¹⁴⁸Dy in the g7/2–d5/2–d3/2–h11/2–s1/2 shell model with pairing and quadrupole forces

¹⁴⁸Dy is modelled as 16 protons outside an inert ¹³²Sn core, in the finite basis of the orbits 0g7/2, 1d5/2, 1d3/2, 0h11/2 and 2s1/2 at ε = 0, 1, 2.4, 2.8 and 3 MeV. They interact only through pairing of time-reversed states, with G = 0.15 MeV (so that a J = 0 pair in one orbit gains (j + ½)G), and the force −0.015 MeV·(r₁r₂/b²)² P₂(cos θ₁₂) between distinct nucleons, for oscillator orbitals of length b. Bound the ground-state energy E, the lowest of 3.2×10⁷ levels.

Bounds are rounded outwards (lower ones down, upper ones up). Gaps come from the printed numbers, and each set of other percentages is rounded to sum to 100%, counting any unlisted rest.

Some diagonal elements of the interaction V, in MeV:
d5/2–d5/2, J = 0, 2, 4: −0.55, −0.01, 0.05
d5/2–d3/2, J = 1…4: −0.06, −0.01, 0.07, −0.01
d5/2–h11/2, J = 3…8: −0.10, −0.03, 0.04, 0.07, 0.04, −0.06
d3/2–d3/2, J = 0, 2: −0.39, 0.05
d3/2–h11/2, J = 4…7: −0.07, 0.04, 0.06, −0.04
h11/2–h11/2, J = 0, 2, 4, 6, 8, 10: −1.06, −0.12, −0.04, 0.04, 0.08, 0.01
Between J = 0 pairs in g7/2, d5/2, d3/2, h11/2, s1/2, V ≈ [−0.71, −0.53, −0.52, −0.73, −0.30; −0.53, −0.55, −0.40, −0.64, −0.41; −0.52, −0.40, −0.39, −0.52, −0.33; −0.73, −0.64, −0.52, −1.06, −0.37; −0.30, −0.41, −0.33, −0.37, −0.15].

Average over all determinants of (g7/2)⁸ (d5/2)⁶ (d3/2)². Pair counts times means of the unrounded V are 28·(−0.0060) for g7/2–g7/2, 48·0.0013 for g7/2–d5/2, 16·0.0174 for g7/2–d3/2, 15·(−0.0093) for d5/2–d5/2, 12·0.0065 for d5/2–d3/2 and 1·(−0.0198) for d3/2–d3/2. With Σε = 10.8, this centroid gives E ≤ 10.90.

H is the sum over 120 pairs of V + (ε₁ + ε₂)/15, whose lowest eigenvalues are at least −2.399 (J = 0⁺), −0.085 (J = 2⁺), −0.060 (J = 0⁺), −0.049 (J = 1⁺), −0.040 (J = 2⁺), −0.024 (J = 4⁺) and 0.004 (J = 6⁺). So E ≥ 120·(−2.399) ≥ −287.88. By Yang's bound one pair state holds at most 16·18/(2·32) = 9/2 pairs, so filling the multiplets gives E ≥ (9/2)·(−2.399) + (45/2)·(−0.085) + (9/2)·(−0.060) + (27/2)·(−0.049) + (45/2)·(−0.040) + (81/2)·(−0.024) + 12·0.004 ≥ −15.47.

Minimizing ⟨H⟩ over two-body density matrices that obey necessary conditions gives a lower bound. Coupled to good angular momentum, the matrix has 160 entries. D, Q and G require ⟨O†O⟩ ≥ 0 for O = aa, a†a† and a†a, and T1 and T2 require ⟨O†O + OO†⟩ ≥ 0 for a†a†a† and a†a†a, in blocks labelled by the rank and parity of O. Where a row's optimum clearly violates a block not yet imposed, one is named.
conditions | blocks, largest size | E ≥ | gap | violated eigenvalue | time
D | 17, 9 | −287.78 | 12503% | G(1⁺): −8.2 | 50 ms
DQ | 34, 9 | −286.42 | 12445% | G(1⁺): −7.0 | 0.1 s
DG | 37, 14 | 7.61 | 39% | Q(0⁺): −0.36 | 0.2 s
DQG | 54, 14 | 8.08 | 19% | T2(3/2⁺): −0.061 | 0.2 s
+T1 | 81, 37 | 8.09 | 19% | T2(7/2⁻): −0.043 | 1 s
+T2 | 112, 118 | 8.37 | 6.8% | – | 20 s
From above, Hartree–Fock (0.2 s) gives 10.74 and seniority 0 (110 states, 0.2 s) gives 8.53. So 8.37 ≤ E ≤ 8.53 MeV, with the lower bound from the +T2 row, whose own certificate isn't printed. Gaps to that upper bound are shares of 2.37 MeV, the trial state's gain below the centroid, and include that state's own error.

In the trial state, the DQG certificate's squares make up its gap of 0.45 MeV (G 40%, D 34%, Q 26%). Of its 20 G blocks, these matter most. Listed, from unrounded values, are the lowest eigenvalue at the DQ optimum, the MeV lost if the block is dropped, its squares' value in the trial state, and the main transitions in its leading square.
block | eigenvalue | loss | value | transitions
(3⁺) | −7.00 | 0.68 | 0.01 | 42% g7/2→g7/2, 20% d3/2→g7/2, 14% d5/2→g7/2
(1⁺) | −7.00 | 0.64 | 0.002 | 46% g7/2→g7/2, 33% h11/2→h11/2, 11% d5/2→d5/2
(2⁺) | −7.00 | 0.17 | 0.08 | 66% d3/2→g7/2, 17% s1/2→d5/2, 4% h11/2→h11/2
(4⁻) | −7.00 | 0.081 | 0.01 | 49% h11/2→d5/2, 41% h11/2→g7/2, 5% h11/2→d3/2
(5⁺) | −7.00 | 0.076 | <0.001 | 40% g7/2→g7/2, 39% d5/2→g7/2, 12% g7/2→d5/2
(4⁺) | −7.00 | 0.049 | 0.02 | 46% s1/2→g7/2, 27% d3/2→d5/2, 23% d3/2→g7/2
(5⁻) | −7.00 | 0.048 | 0.02 | 58% h11/2→g7/2, 21% h11/2→d5/2, 8% h11/2→s1/2
(3⁻) | −7.00 | 0.036 | 0.003 | 51% h11/2→d5/2, 47% h11/2→g7/2

The orbits' occupations (uncertified), and the number of pairs in the fullest J = 0 state, with I the total spin:
optimum | g7/2 | d5/2 | d3/2 | h11/2 | s1/2 | pairs | ⟨I²⟩
DQ | 4.00 | 3.00 | 2.00 | 6.00 | 1.00 | 120.00 | −4368.0
DQG | 7.47 | 4.94 | 1.00 | 2.32 | 0.27 | 2.54 | 0.02
+T1 | 7.49 | 4.99 | 1.00 | 2.25 | 0.27 | 2.54 | 0.01
+T2 | 7.62 | 5.20 | 0.95 | 1.98 | 0.24 | 2.34 | 0.5
Hartree–Fock | 8.00 | 6.00 | 2.00 | 0 | 0.004 | 1.00 | 3.0
seniority 0 | 7.66 | 5.31 | 0.96 | 1.86 | 0.21 | 2.29 | 0

With ⟨H⟩ ≤ 8.53 added, the last rung proves that the lowest state has, on average, 7.21 to 7.89 nucleons in g7/2, 4.57 to 5.70 in d5/2, 0.41 to 1.60 in d3/2, 1.23 to 2.75 in h11/2 and 0.03 to 0.57 in s1/2. So d3/2 holds at least 0.40 fewer than the 2 of simple filling.